BC₃²²⁺ as a long rectangle: a lower bound from the local energy of a combination of Slater functions

An electron moves around these fixed nuclei, with positions (x, y, z) in bohr:
  1: charge 5 at (0.782, 0.391, 0)
  2: charge 6 at (0.782, −0.309, 0)
  3: charge 6 at (−0.618, 0.391, 0)
  4: charge 6 at (−0.618, −0.309, 0)
E is the ground-state energy. In atomic units, without the constant repulsion between the nuclei, H = −∇²/2 + V, where V is the sum over the nuclei of −(charge)/(distance from the nucleus). Write Δ for ∇².
A variational calculation with many Gaussians gives E ≈ −35.59 (computed). The task is to prove a lower bound without a basis set.

Terms that are alike share a coefficient, and are written as sums:
  Σ is over all the nuclei
  Σ_A is over nucleus 1
  Σ_B is over nucleus 2
  Σ_C is over nucleus 3
  Σ_D is over nucleus 4
  Σ_K is over the pair (1, 2), 0.70 apart
  Σ_L is over the pair (3, 4), 0.70 apart
  Σ_M is over the pair (1, 3), 1.4 apart
  Σ_N is over the pair (2, 4), 1.4 apart
  Σ_O is over the pair (1, 4), 1.6 apart
  Σ_P is over the pair (2, 3), 1.6 apart
Inside a sum, a is the electron's distance from the first nucleus and b from the second. So |∇a| = 1 and Δa = 2/a, and c = ∇a·∇b is the cosine of the angle between the directions to the two nuclei. Also r² = x² + y² + z².

For a positive function P, which may have cusps but no kink across a surface, the local energy of φ = P is
  W = Hφ/φ = V − ΔP/(2P).
For any state ψ, integration by parts gives ⟨ψ|H − W|ψ⟩ = ∫|∇ψ − ψ∇φ/φ|²/2 ≥ 0, so E ≥ inf W (Barta's inequality). If P is a linear combination of fixed functions, W ≥ a given bound is one linear constraint on the coefficients for each point, so the best bound comes from linear programs, and needs no integrals. Only a few constraints are active. Adding a multiple of f to P changes W at the rate ((V − W)f − Δf/2)/P. The sum of these rates, weighted by the active constraints' Lagrange multipliers, is the rate at which the best bound starts to change, so it gives the coefficient's sign. The exception is an f that outgrows P far away, as a negative coefficient would then make P negative. Limits are for ε → 0⁺. Where W diverges, the constraint is that its leading coefficient is not negative, and the rates are those of that coefficient. The rates use the printed coefficients. Multipliers and optimized values are only computed. The multipliers add up to 1, apart from those where W diverges, and negligible ones are left out. “Proved” means that P > 0 and W ≥ the bound were verified for all configurations by interval arithmetic on boxes, with 1/r as a coordinate far away, and with each pole bounded through its coefficient. Proved bounds are rounded down, and the gaps and their percentages come from the bounds and E as printed.

Far away, W tends to −k²/2 if P falls off as exp(−kr), so the bound can only approach E if k ≤ √(−2E) ≈ 8.44. Start with equal orbitals on all the nuclei, P = Σ(exp(−7.7a)). At a nucleus, W has a pole with coefficient 7.7/P minus the charge. For one nucleus of each kind:
  nucleus 1: P ≈ 1.005, coefficient 2.662
  nucleus 2: P ≈ 1.005, coefficient 1.662
  nucleus 3: P ≈ 1.005, coefficient 1.662
  nucleus 4: P ≈ 1.005, coefficient 1.662
No pole is negative, and E ≥ −49.8 is proved, which leaves a gap of 14 to the computed E. W is lowest at (−0.56, 0.04, 0), 0.35 from nucleus 4, which is constraint (1).

Each new term comes from a scan of simple ones, with exponents and constants sized from the variational calculation. Every candidate in turn is added, with all the coefficients roughly optimized, and is set aside if that fails or makes them very large. One of the rest is picked by how close its bound comes to the computed E, with a penalty for a long formula. The other candidates shown are sampled afterwards, favouring those that gain, but leaving out any that beat it or nearly tie. Pairs of the candidates shown are tried too, though some may be skipped. A pair is kept only if it looks clearly better than those tried that include the term picked and have no tiny coefficient. The search also tries dropping a term that it added earlier. These tries are reported only when they are adopted.

Round 1. About 180 candidates are tried for a term βf, including these:
  f = Σ_P((b − a) exp(−7.7b)), Δf = Σ_P((−2/a + 2/b − 15.4(b − a)/b + 15.4(c − 1) + 59.29(b − a)) exp(−7.7b)).
  f = Σ_O((b² − a²) exp(−15b)), Δf = Σ_O((30a²/b − 90b − 225a² + 60ac + 225b²) exp(−15b)).
  f = Σ_L(exp(−7.7a)/(0.2 + b)), Δf = Σ_L((−15.4/(a(0.2 + b)) + 59.29/(0.2 + b) − 2/(b(0.2 + b)²) + 15.4c/(0.2 + b)² + 2/(0.2 + b)³) exp(−7.7a)).
  f = Σ_O(b exp(−7.7a)), Δf = Σ_O((2/b − 15.4b/a + 59.29b − 15.4c) exp(−7.7a)). It outgrows P far away, so β ≥ 0.
  f = Σ_N(exp(−3.85a − 7.7b)), Δf = Σ_N((−7.7/a − 15.4/b + 14.8225(5 + 4c)) exp(−3.85a − 7.7b)).
  f = Σ_P(ab exp(−3.85a − 3.85b)), Δf = Σ_P((2a/b + 2b/a − 7.7a(2 + c) − 7.7b(2 + c) + 2c + 29.645ab(1 + c)) exp(−3.85a − 3.85b)). It outgrows P far away, so β ≥ 0.
  f = Σ_N(b exp(−7.7a)), Δf = Σ_N((2/b − 15.4b/a + 59.29b − 15.4c) exp(−7.7a)). It outgrows P far away, so β ≥ 0.
With all the coefficients optimized again:
  f | rate at (1) | best β | bound
  Σ_P((b − a) exp(−7.7b)) | 4.4 | 0.46 | −48.0
  Σ_O((b² − a²) exp(−15b)) | 5.3 | 0.076 | −49.3
  Σ_L(exp(−7.7a)/(0.2 + b)) | 13 | 0.036 | −49.3
  Σ_O(b exp(−7.7a)) | −0.0021 | no gain (meaning under about 1% of what is left to gain)
  Σ_N(exp(−3.85a − 7.7b)) | −0.017 | no gain
  Σ_P(ab exp(−3.85a − 3.85b)) | 0.061 | 190 | −44.8
  Σ_N(b exp(−7.7a)) | −0.0014 | no gain
Keep Σ_P(ab exp(−3.85a − 3.85b)), so that P = Σ(exp(−7.7a)) + β Σ_P(ab exp(−3.85a − 3.85b)).
With β = 200, E ≥ −45 is proved, which leaves a gap of 9.4.
At the optimum, the active constraints are:
  (1) (−0.65, −0.03, 0), 0.28 from nucleus 4: multiplier 0.75
  (2) (−0.52, 0.28, 0), 0.15 from nucleus 3: multiplier 0.25

Round 2. About 180 candidates are tried for a term γf, including these:
  f = Σ_N(b² exp(−7.7a)), Δf = Σ_N((6 − 15.4b²/a + 59.29b² − 30.8bc) exp(−7.7a)).
  f = y exp(−15√(0.05 + r²)), Δf = (225r²y/(0.05 + r²) + 15r²y/((0.05 + r²)√(0.05 + r²)) − 75y/√(0.05 + r²)) exp(−15√(0.05 + r²)).
  f = Σ_O((a + b)² exp(−3.85a − 3.85b)), Δf = Σ_O((4(a + b)/a − 7.7(a + b)²/a + 4(a + b)/b − 7.7(a + b)²/b + 4(1 + c) − 30.8(1 + c)(a + b) + 29.645(1 + c)(a + b)²) exp(−3.85a − 3.85b)).
  f = Σ_L(exp(−3.85a − 3.85b)), Δf = Σ_L((−7.7/a − 7.7/b + 29.645(1 + c)) exp(−3.85a − 3.85b)).
With all the coefficients optimized again:
  f | rates at (1), (2) | weighted sum | best γ | bound
  Σ_N(b² exp(−7.7a)) | −0.00019, −0.00055 | −0.00028 | no gain
  y exp(−15√(0.05 + r²)) | 0.00022, −0.0032 | −0.00064 | no gain
  Σ_O((a + b)² exp(−3.85a − 3.85b)) | 0.11, −0.068 | 0.066 | 12 | −44.4
  Σ_L(exp(−3.85a − 3.85b)) | 6.7, 1.8 | 5.5 | 0.52 | −43.0
Keep Σ_L(exp(−3.85a − 3.85b)), so that P = Σ(exp(−7.7a)) + β Σ_P(ab exp(−3.85a − 3.85b)) + γ Σ_L(exp(−3.85a − 3.85b)).
With γ = 0.5 and β = 160, E ≥ −43.1 is proved, which leaves a gap of 7.5.
At the optimum, the active constraints are:
  (1) (0.82, 0.02, 0), 0.33 from nucleus 2: multiplier 0.53
  (2) (0.69, −0.16, 0), 0.18 from nucleus 2: multiplier 0.47

Round 3. So far k = 7.7. Try other values in P = Σ(exp(−ka)) + β Σ_P(ab exp(−0.5ka − 0.5kb)) + γ Σ_L(exp(−0.5ka − 0.5kb)), optimizing the coefficients for each:
  k = 6: no bound
  k = 6.7: −41.4
  k = 7.3: −42.3
  k = 7.7: −43.0
  k = 7.9: −43.4
  k = 8.4: −44.4
Keep k = 6.7, so that P = Σ(exp(−6.7a)) + β Σ_P(ab exp(−3.35a − 3.35b)) + γ Σ_L(exp(−3.35a − 3.35b)).
With γ = 0.6 and β = 50, E ≥ −41.5 is proved, which leaves a gap of 5.9.
At the optimum, the active constraints are:
  (1) (0.76, −0.03, 0), 0.28 from nucleus 2: multiplier 0.87
  (2) (−0.53, 0.32, 0), 0.11 from nucleus 3: multiplier 0.13

Round 4. About 180 candidates are tried for a term δf, including these:
  f = Σ_K(exp(−3.35a − 6.7b)), Δf = Σ_K((−6.7/a − 13.4/b + 11.2225(5 + 4c)) exp(−3.35a − 6.7b)).
  f = Σ_N((b − a) exp(−6.7b)), Δf = Σ_N((−2/a + 2/b − 13.4(b − a)/b + 13.4(c − 1) + 44.89(b − a)) exp(−6.7b)).
  f = Σ_K(exp(−1.34a − 5.36b)), Δf = Σ_K((−2.68/a − 10.72/b + 1.7956(17 + 8c)) exp(−1.34a − 5.36b)).
  f = Σ_B(a exp(−6.7a)), Δf = Σ_B((2/a − 26.8 + 44.89a) exp(−6.7a)).
  f = Σ_B(exp(−6.7a)/(0.5 + a)), Δf = Σ_B((−13.4/(a(0.5 + a)) + 44.89/(0.5 + a) − 2/(a(0.5 + a)²) + 13.4/(0.5 + a)² + 2/(0.5 + a)³) exp(−6.7a)).
  f = y exp(−15√(0.05 + r²)).
With all the coefficients optimized again:
  f | rates at (1), (2) | weighted sum | best δ | bound
  Σ_K(exp(−3.35a − 6.7b)) | 3.5, −0.000087 | 3.0 | 2.6 | −38.2
  Σ_N((b − a) exp(−6.7b)) | −0.0034, 0.92 | 0.12 | no gain
  Σ_K(exp(−1.34a − 5.36b)) | 6.4, −0.0056 | 5.6 | 2.2 | −37.8
  Σ_B(a exp(−6.7a)) | 1.9, −0.0063 | 1.7 | 0.25 | −41.0
  Σ_B(exp(−6.7a)/(0.5 + a)) | −3.2, −0.0026 | −2.8 | −0.042 | −41.3
  y exp(−15√(0.05 + r²)) | 0.000049, −0.0023 | −0.00026 | no gain
Keep Σ_K(exp(−1.34a − 5.36b)), so that P = Σ(exp(−6.7a)) + β Σ_P(ab exp(−3.35a − 3.35b)) + γ Σ_L(exp(−3.35a − 3.35b)) + δ Σ_K(exp(−1.34a − 5.36b)).
With δ = 2.2, γ = 2 and β = 10, E ≥ −37.9 is proved, which leaves a gap of 2.3.
At the optimum, the active constraints are:
  (1) (0.57, 0.17, 0), 0.31 from nucleus 1: multiplier 0.69
  (2) (−0.44, 0.33, 0), 0.19 from nucleus 3: multiplier 0.31
  (3) (0.782 + ε, −0.309, 0), on nucleus 2: the coefficient of 1/ε in W, multiplier 1.9

Round 5. About 180 candidates are tried for a term ηf, including these:
  f = Σ_O(exp(−3.35a − 3.35b)), Δf = Σ_O((−6.7/a − 6.7/b + 22.445(1 + c)) exp(−3.35a − 3.35b)).
  f = Σ_K(exp(−6.7a − 3.35b)), Δf = Σ_K((−13.4/a − 6.7/b + 11.2225(5 + 4c)) exp(−6.7a − 3.35b)).
  f = Σ_D(a exp(−6.7a)), Δf = Σ_D((2/a − 26.8 + 44.89a) exp(−6.7a)).
  f = Σ_O(a exp(−6.7b)), Δf = Σ_O((2/a − 13.4a/b + 44.89a − 13.4c) exp(−6.7b)).
  f = Σ_A(a² exp(−6.7a)), Δf = Σ_A((6 − 40.2a + 44.89a²) exp(−6.7a)).
  f = Σ_C(exp(−6.7a)/(0.2 + a)), Δf = Σ_C((−13.4/(a(0.2 + a)) + 44.89/(0.2 + a) − 2/(a(0.2 + a)²) + 13.4/(0.2 + a)² + 2/(0.2 + a)³) exp(−6.7a)).
With all the coefficients optimized again:
  f | rates at (1), (2), (3) | weighted sum | best η | bound
  Σ_O(exp(−3.35a − 3.35b)) | 0.24, −0.049, −0.0028 | 0.15 | 2.1 | −37.54
  Σ_K(exp(−6.7a − 3.35b)) | 0.76, −0.00033, −0.013 | 0.50 | 0.79 | −37.71
  Σ_D(a exp(−6.7a)) | −0.011, −0.30, −0.00038 | −0.10 | no gain
  Σ_O(a exp(−6.7b)) | −0.010, −0.89, −0.00019 | −0.28 | −0.15 | −37.76
  Σ_A(a² exp(−6.7a)) | 0.52, −0.019, −0.014 | 0.33 | 1.4 | −37.66
  Σ_C(exp(−6.7a)/(0.2 + a)) | −0.017, −15, −0.000051 | −4.7 | no gain
Keep Σ_O(exp(−3.35a − 3.35b)), so that P = Σ(exp(−6.7a)) + β Σ_P(ab exp(−3.35a − 3.35b)) + γ Σ_L(exp(−3.35a − 3.35b)) + δ Σ_K(exp(−1.34a − 5.36b)) + η Σ_O(exp(−3.35a − 3.35b)).
With η = 2, δ = 2.4, γ = 2 and β = 3, E ≥ −37.61 is proved, which leaves a gap of 2.0.
At the optimum, the active constraints are:
  (1) (−0.37, 0.366, 0), 0.25 from nucleus 3: multiplier 0.93
  (2) (0.54, 0.16, 0), 0.33 from nucleus 1: multiplier 0.07
  (3) (ε − 0.618, −0.309, 0), on nucleus 4: the coefficient of 1/ε in W, multiplier 0.29
  (4) (0.782 + ε, −0.309, 0), on nucleus 2: the coefficient of 1/ε in W, multiplier 0.11

Round 6. The term Σ_P(ab exp(−3.35a − 3.35b)) now adds little, as the others alone can reach −37.59.
Drop it, so that P = Σ(exp(−6.7a)) + γ Σ_L(exp(−3.35a − 3.35b)) + δ Σ_K(exp(−1.34a − 5.36b)) + η Σ_O(exp(−3.35a − 3.35b)).
With η = 5, δ = 2 and γ = 2, E ≥ −37.7 is proved, which leaves a gap of 2.1.
At the optimum, the active constraints are:
  (1) (−0.323, 0.362, 0), 0.30 from nucleus 3: multiplier 0.98
  (2) (0.64, 0.12, 0), 0.31 from nucleus 1: multiplier 0.02
  (3) (ε − 0.618, −0.309, 0), on nucleus 4: the coefficient of 1/ε in W, multiplier 0.76

Round 7. About 180 candidates are tried for a term βf, including these:
  f = Σ_L(exp(−6.7a)/(0.2 + b)), Δf = Σ_L((−13.4/(a(0.2 + b)) + 44.89/(0.2 + b) − 2/(b(0.2 + b)²) + 13.4c/(0.2 + b)² + 2/(0.2 + b)³) exp(−6.7a)).
  f = Σ_K(ab exp(−3.35a − 3.35b)), Δf = Σ_K((2a/b + 2b/a − 6.7a(2 + c) − 6.7b(2 + c) + 2c + 22.445ab(1 + c)) exp(−3.35a − 3.35b)). It outgrows P far away, so β ≥ 0.
  f = Σ_M(exp(−3.35a − 6.7b)), Δf = Σ_M((−6.7/a − 13.4/b + 11.2225(5 + 4c)) exp(−3.35a − 6.7b)).
  f = Σ_P((b² − a²) exp(−15b)), Δf = Σ_P((30a²/b − 90b − 225a² + 60ac + 225b²) exp(−15b)).
With all the coefficients optimized again:
  f | rates at (1), (2), (3) | weighted sum | best β | bound
  Σ_L(exp(−6.7a)/(0.2 + b)) | −1.1, −0.0083, −0.039 | −1.1 | −0.063 | −37.54
  Σ_K(ab exp(−3.35a − 3.35b)) | −0.014, 0.29, −0.00052 | −0.0083 | no gain
  Σ_M(exp(−3.35a − 6.7b)) | 0.31, −0.0015, −0.00024 | 0.30 | 7.7 | −36.80
  Σ_P((b² − a²) exp(−15b)) | 7.6, −0.0000013, 0.00020 | 7.4 | no gain
Keep Σ_M(exp(−3.35a − 6.7b)), so that P = Σ(exp(−6.7a)) + γ Σ_L(exp(−3.35a − 3.35b)) + δ Σ_K(exp(−1.34a − 5.36b)) + η Σ_O(exp(−3.35a − 3.35b)) + β Σ_M(exp(−3.35a − 6.7b)).
With β = 8, η = 8, δ = 2.39 and γ = 1.8, E ≥ −36.83 is proved, which leaves a gap of 1.2.

So far, P = Σ(exp(−6.7a)) + 1.8 Σ_L(exp(−3.35a − 3.35b)) + 2.39 Σ_K(exp(−1.34a − 5.36b)) + 8 Σ_O(exp(−3.35a − 3.35b)) + 8 Σ_M(exp(−3.35a − 6.7b))
gives E ≥ −36.83. The gap is 3.5% of the binding energy, −E.

The search went further. Those steps are left out, as each gained little or was not proved, but they did lead to a better bound. The best one proved is E ≥ −36.72, which leaves a gap of 1.1, and comes from
  P = Σ(exp(−6.7a)) + 1.9 Σ_L(exp(−3.35a − 3.35b)) + 2.4 Σ_K(exp(−1.34a − 5.36b)) + 6.3 Σ_O(exp(−3.35a − 3.35b)) + 7 Σ_M(exp(−3.35a − 6.7b)) + 1.7 Σ_O((a − b)² exp(−3.35a − 3.35b)).